Density-matrix bounds for chlorine peroxide (ClOOCl) as the Cl1–O1 bond stretches, (6e, 6o)

The model geometry is C2, with these bond lengths in Å: Cl1–O1, Cl2–O2 1.78; O1–O2 1.31. Angle: Cl1–O1–O2 112°. Dihedral: Cl1–O1–O2–Cl2 −83°. From there Cl1–O1 is set to r = 1.5, 1.78, 2.1, 2.6, 3, 3.6 and 4.5 Å, the pieces moving rigidly. At each point H is the Coulomb Hamiltonian of 6 electrons in the 6 natural orbitals of a singlet CASSCF/def2-SVP solution, with 22 inner orbitals kept full. This finite model is defined by its integrals in double precision, and its lower bounds say nothing about the continuum.

Orbitals at 1.78 Å (main atomic weights):
1: σ(O1–O2); O 2p 97%
2: σ(Cl–O); O 2p 57%, Cl 3p 41%
3: σ(Cl–O); O 2p 54%, Cl 3p 44%
4: σ*(Cl–O); Cl 3p 50%, O 2p 39%
5: σ*(Cl–O); Cl 3p 51%, O 2p 37%
6: σ*(O1–O2); O 2p 81%, O 2s 12%

E(r) is H's lowest singlet eigenvalue, in millihartree (mEh) from −1068.030 hartree. The correlation energy will mean its depth below the restricted Hartree–Fock solution of H that is reached from Φ, the closed-shell determinant of these orbitals with most weight in that state. How do the lower bounds hold up along this path, and do MP2 or coupled cluster fall below them?

Energy bounds are rounded outwards (lower ones down, upper ones up), and MP2, CCSD and CCSD(T) energies towards E. The bounds' gaps, and the percentages that follow, come from the printed numbers.

⟨H⟩ is linear in the one- and two-electron density matrices (the moments), so its minimum under conditions that every state obeys is a lower bound, here certified in interval arithmetic. The minimizing moments are called the optimum. With annihilators a, occupations n = a†a and their total N, ⟨B†B⟩ ≥ 0 for any linear combination B of monomials aa (D), a†a† (Q) or a†a (G). For aaa (T1) or a†aa (T2), the three-electron terms cancel in ⟨B†B + BB†⟩ ≥ 0. The moments are spin-invariant, and obey the sum rules ⟨X(N − 6)⟩ = ⟨XS_z⟩ = 0 for X = 1 or a†a.

Full CI gives the trial state Ψ, which is numerically exact, so the gaps below are the lower bounds' own slack.
r | natural occupations | weight of Φ | correlation energy | E ≤
1.5 Å | 1.97 1.96 1.92 0.08 0.04 0.02 | 0.93 | 110 | −91.893
1.78 Å | 1.96 1.92 1.92 0.08 0.08 0.04 | 0.90 | 130 | −130.012
2.1 Å | 1.96 1.92 1.76 0.24 0.08 0.04 | 0.83 | 163 | −122.960
2.6 Å | 1.96 1.92 1.42 0.58 0.08 0.04 | 0.67 | 226 | −108.751
3 Å | 1.96 1.92 1.22 0.78 0.08 0.04 | 0.57 | 270 | −104.478
3.6 Å | 1.96 1.92 1.06 0.94 0.08 0.04 | 0.50 | 317 | −102.995
4.5 Å | 1.96 1.92 1.00 1.00 0.08 0.04 | 0.47 | 346 | −102.667

Lower bounds, with each gap as a share of the correlation energy:
r | DQ | DQG | DQG+T1 | DQG+T1+T2
1.5 Å | −369 (252%) | −97.12 (4.8%) | −93.415 (1.4%) | −92.219 (0.30%)
1.78 Å | −579 (345%) | −136.45 (5.0%) | −132.17 (1.7%) | −130.529 (0.40%)
2.1 Å | −644 (320%) | −129.94 (4.3%) | −125.52 (1.6%) | −123.513 (0.34%)
2.6 Å | −639 (235%) | −114.79 (2.7%) | −110.727 (0.87%) | −109.132 (0.17%)
3 Å | −629 (194%) | −109.85 (2.0%) | −105.970 (0.55%) | −104.742 (0.098%)
3.6 Å | −619 (163%) | −108.00 (1.6%) | −103.985 (0.31%) | −103.201 (0.065%)
4.5 Å | −611 (147%) | −107.59 (1.4%) | −103.438 (0.22%) | −102.857 (0.055%)
mean seconds | 0.06 | 0.1 | 0.2 | 1.5

Next is the DQG optimum, uncertified. An eigenvalue is the least value of a condition's mean square over B with coefficients of norm 1 (– if above −10⁻⁵).
r | DQG gap | largest difference from Ψ's occupations | T1 eigenvalue | T2 eigenvalue | gap closed by T1
1.5 Å | 5.227 | 0.0037 | −0.0050 | −0.0081 | 71%
1.78 Å | 6.438 | 0.0062 | −0.0063 | −0.011 | 66%
2.1 Å | 6.98 | 0.0068 | −0.0083 | −0.012 | 63%
2.6 Å | 6.039 | 0.012 | −0.0091 | −0.014 | 67%
3 Å | 5.372 | 0.012 | −0.010 | −0.016 | 72%
3.6 Å | 5.005 | 0.0066 | −0.012 | −0.019 | 80%
4.5 Å | 4.923 | 0.0053 | −0.012 | −0.019 | 84%

At 1.78 Å, Ψ has the leading weights |222000⟩ 0.903, |211110⟩ 0.034, |022002⟩ 0.013 (digits are occupations of that point's natural orbitals, in order). The DQG optimum violates T2, for example on orbitals 1 [σ(O1–O2)], 2 [σ(Cl–O)], 4 [σ*(Cl–O)] and 6 [σ*(O1–O2)]. Take B₁ = a†₂↓a₄↑a₁↑ and B₂ = a†₁↓a₆↑a₁↑ (braces are anticommutators).
rounded mean of | Ψ | DQG
{B₁†, B₁} = n₁↑(1−n₂↓)n₄↑ + (1−n₁↑)n₂↓(1−n₄↑) = n₂↓ − n₁↑n₂↓ + n₁↑n₄↑ − n₂↓n₄↑ | 0.0341 | 0.0257
{B₂†, B₂} = n₁↑(1−n₁↓)n₆↑ + (1−n₁↑)n₁↓(1−n₆↑) | 0.0014 | 0.0004
{B₁†, B₂} = −[n₁↑ + (1−n₁↑)]a†₁↓a†₄↑a₆↑a₂↓ = −a†₁↓a†₄↑a₆↑a₂↓ | −0.0050 | −0.0107
In the last column the cross term's size exceeds the Cauchy–Schwarz limit √(0.0257×0.0004) = 0.0032. For B = B₁ + 2B₂, ⟨B†B + BB†⟩ = 0.0257 + 4×0.0004 − 4×0.0107 = −0.0155, against 0.0197 in Ψ. Alone, this 2×2 block gives E ≥ −136.13, closing 5.0% of the gap.

That optimum also violates T1, for example on orbitals 1 [σ(O1–O2)], 2 [σ(Cl–O)], 4 [σ*(Cl–O)] and 6 [σ*(O1–O2)]. Take B₁ = a₆↓a₆↑a₂↑ and B₂ = a₆↑a₄↓a₁↑.
rounded mean of | Ψ | DQG
{B₁†, B₁} = n₂↑n₆↑n₆↓ + (1−n₂↑)(1−n₆↑)(1−n₆↓) = 1 − n₂↑ − n₆↑ − n₆↓ + n₂↑n₆↑ + n₂↑n₆↓ + n₆↑n₆↓ | 0.0485 | 0.0430
{B₂†, B₂} = n₁↑n₄↓n₆↑ + (1−n₁↑)(1−n₄↓)(1−n₆↑) | 0.0022 | 0.0003
{B₁†, B₂} = −[n₆↑ + (1−n₆↑)]a†₂↑a†₆↓a₄↓a₁↑ = −a†₂↑a†₆↓a₄↓a₁↑ | −0.0050 | −0.0107
In the last column the cross term's size exceeds the Cauchy–Schwarz limit √(0.0430×0.0003) = 0.0036. For B = B₁ + 3B₂, ⟨B†B + BB†⟩ = 0.0430 + 9×0.0003 − 6×0.0107 = −0.0185, against 0.0383 in Ψ. Alone, this 2×2 block gives E ≥ −136.38, closing 1.1% of the gap.

At 2.1 Å, where the DQG gap is largest in mEh, Ψ has the leading weights |222000⟩ 0.829, |220200⟩ 0.109, |202020⟩ 0.030. The DQG optimum violates T1, for example on orbitals 1 [σ(O1–O2)], 3 [σ(Cl1–O1)], 4 [σ*(Cl1–O1)] and 6 [σ*(O1–O2)]. Take B₁ = a₆↓a₆↑a₃↑ and B₂ = a₆↑a₄↓a₁↑.
rounded mean of | Ψ | DQG
{B₁†, B₁} = n₃↑n₆↑n₆↓ + (1−n₃↑)(1−n₆↑)(1−n₆↓) = 1 − n₃↑ − n₆↑ − n₆↓ + n₃↑n₆↑ + n₃↑n₆↓ + n₆↑n₆↓ | 0.1278 | 0.1257
{B₂†, B₂} = n₁↑n₄↓n₆↑ + (1−n₁↑)(1−n₄↓)(1−n₆↑) | 0.0019 | −0.0007
{B₁†, B₂} = −[n₆↑ + (1−n₆↑)]a†₃↑a†₆↓a₄↓a₁↑ = −a†₃↑a†₆↓a₄↓a₁↑ | 0.0083 | 0.0193
The last column's −0.0007 for B₂ is already impossible, and the cross term makes it worse. For B = B₁ − 4B₂, ⟨B†B + BB†⟩ = 0.1257 − 16×0.0007 − 8×0.0193 = −0.0399, against 0.0918 in Ψ. Alone, this 2×2 block gives E ≥ −129.81, closing 1.9% of the gap.

That optimum also violates T2, for example on orbitals 1 [σ(O1–O2)], 3 [σ(Cl1–O1)], 4 [σ*(Cl1–O1)] and 6 [σ*(O1–O2)]. Take B₁ = a†₄↓a₆↓a₆↑ and B₂ = a†₃↑a₆↑a₁↑.
rounded mean of | Ψ | DQG
{B₁†, B₁} = (1−n₄↓)n₆↑n₆↓ + n₄↓(1−n₆↑)(1−n₆↓) = n₄↓ − n₄↓n₆↑ − n₄↓n₆↓ + n₆↑n₆↓ | 0.1279 | 0.1255
{B₂†, B₂} = n₁↑(1−n₃↑)n₆↑ + (1−n₁↑)n₃↑(1−n₆↑) | 0.0020 | −0.0004
{B₁†, B₂} = −[n₆↑ + (1−n₆↑)]a†₃↑a†₆↓a₄↓a₁↑ = −a†₃↑a†₆↓a₄↓a₁↑ | 0.0083 | 0.0193
The last column's −0.0004 for B₂ is already impossible, and the cross term makes it worse. For B = B₁ − 4B₂, ⟨B†B + BB†⟩ = 0.1255 − 16×0.0004 − 8×0.0193 = −0.0353, against 0.0935 in Ψ. Alone, this 2×2 block gives E ≥ −129.83, closing 1.6% of the gap.

At 4.5 Å, Ψ has the leading weights |222000⟩ 0.472, |220200⟩ 0.468, |202020⟩ 0.018. The DQG optimum violates T1, for example on orbitals 1 [σ(O1–O2)], 3 [π*(Cl1–O1, O1–O2)], 4 [mixed] and 6 [σ*(O1–O2)]. Take B₁ = a₆↓a₆↑a₃↑ and B₂ = a₆↑a₄↓a₁↑.
rounded mean of | Ψ | DQG
{B₁†, B₁} = n₃↑n₆↑n₆↓ + (1−n₃↑)(1−n₆↑)(1−n₆↓) = 1 − n₃↑ − n₆↑ − n₆↓ + n₃↑n₆↑ + n₃↑n₆↓ + n₆↑n₆↓ | 0.4944 | 0.4954
{B₂†, B₂} = n₁↑n₄↓n₆↑ + (1−n₁↑)(1−n₄↓)(1−n₆↑) | 0.0016 | −0.0003
{B₁†, B₂} = −[n₆↑ + (1−n₆↑)]a†₃↑a†₆↓a₄↓a₁↑ = −a†₃↑a†₆↓a₄↓a₁↑ | 0.0149 | 0.0398
The last column's −0.0003 for B₂ is already impossible, and the cross term makes it worse. For B = B₁ − 8B₂, ⟨B†B + BB†⟩ = 0.4954 − 64×0.0003 − 16×0.0398 = −0.1606, against 0.3584 in Ψ. Alone, this 2×2 block gains next to nothing.

MP2, CCSD (iterated from the CISD amplitudes) and CCSD(T) are floating-point values for the same H, on the restricted Hartree–Fock solution that Φ relaxes to. A value below a lower bound is marked with the first rung that shows it. A ? means that the printed bounds do not decide. Unmarked values lie above E.
r | HOMO–LUMO gap (hartree) | MP2 | CCSD | CCSD(T)
1.5 Å | 0.80 | −63.1 | −91.40 | −91.61
1.78 Å | 0.79 | −93.5 | −129.29 | −129.57
2.1 Å | 0.50 | −70.6 | −122.02 | −122.37
2.6 Å | 0.31 | −31.1 | −107.82 | −108.36
3 Å | 0.23 | −22.3 | −103.79 | −104.523 ?
3.6 Å | 0.16 | −50.6 | −102.67 | −103.66 < DQG+T1+T2
4.5 Å | 0.12 | −130.9 < DQG | −102.506 | −103.57 < DQG+T1
CCSD(T) is below this H's exact energy at 3.6 Å and 4.5 Å, at 4.5 Å by at least −102.857 − (−103.57) = 0.713 mEh (0.21% of the correlation energy). MP2 is below this H's exact energy at 4.5 Å, by at least −102.857 − (−130.9) = 28.043 mEh (8.1% of the correlation energy).

One point's lower bound and another's upper bound enclose E(4.5 Å) − E(1.78 Å), which the trial energies put at 27.345.
conditions | at least | at most | width over that
DQG | −107.59 − (−130.012) = 22.422 | −102.667 − (−136.45) = 33.783 | 42%
DQG+T1 | −103.438 − (−130.012) = 26.574 | −102.667 − (−132.17) = 29.503 | 11%
DQG+T1+T2 | −102.857 − (−130.012) = 27.155 | −102.667 − (−130.529) = 27.862 | 2.6%
DQG proves that 1.78 Å is the lowest of these points in this orbital space, whereas DQ cannot rule out 1.5 Å, 2.1 Å, 2.6 Å, 3 Å, 3.6 Å or 4.5 Å.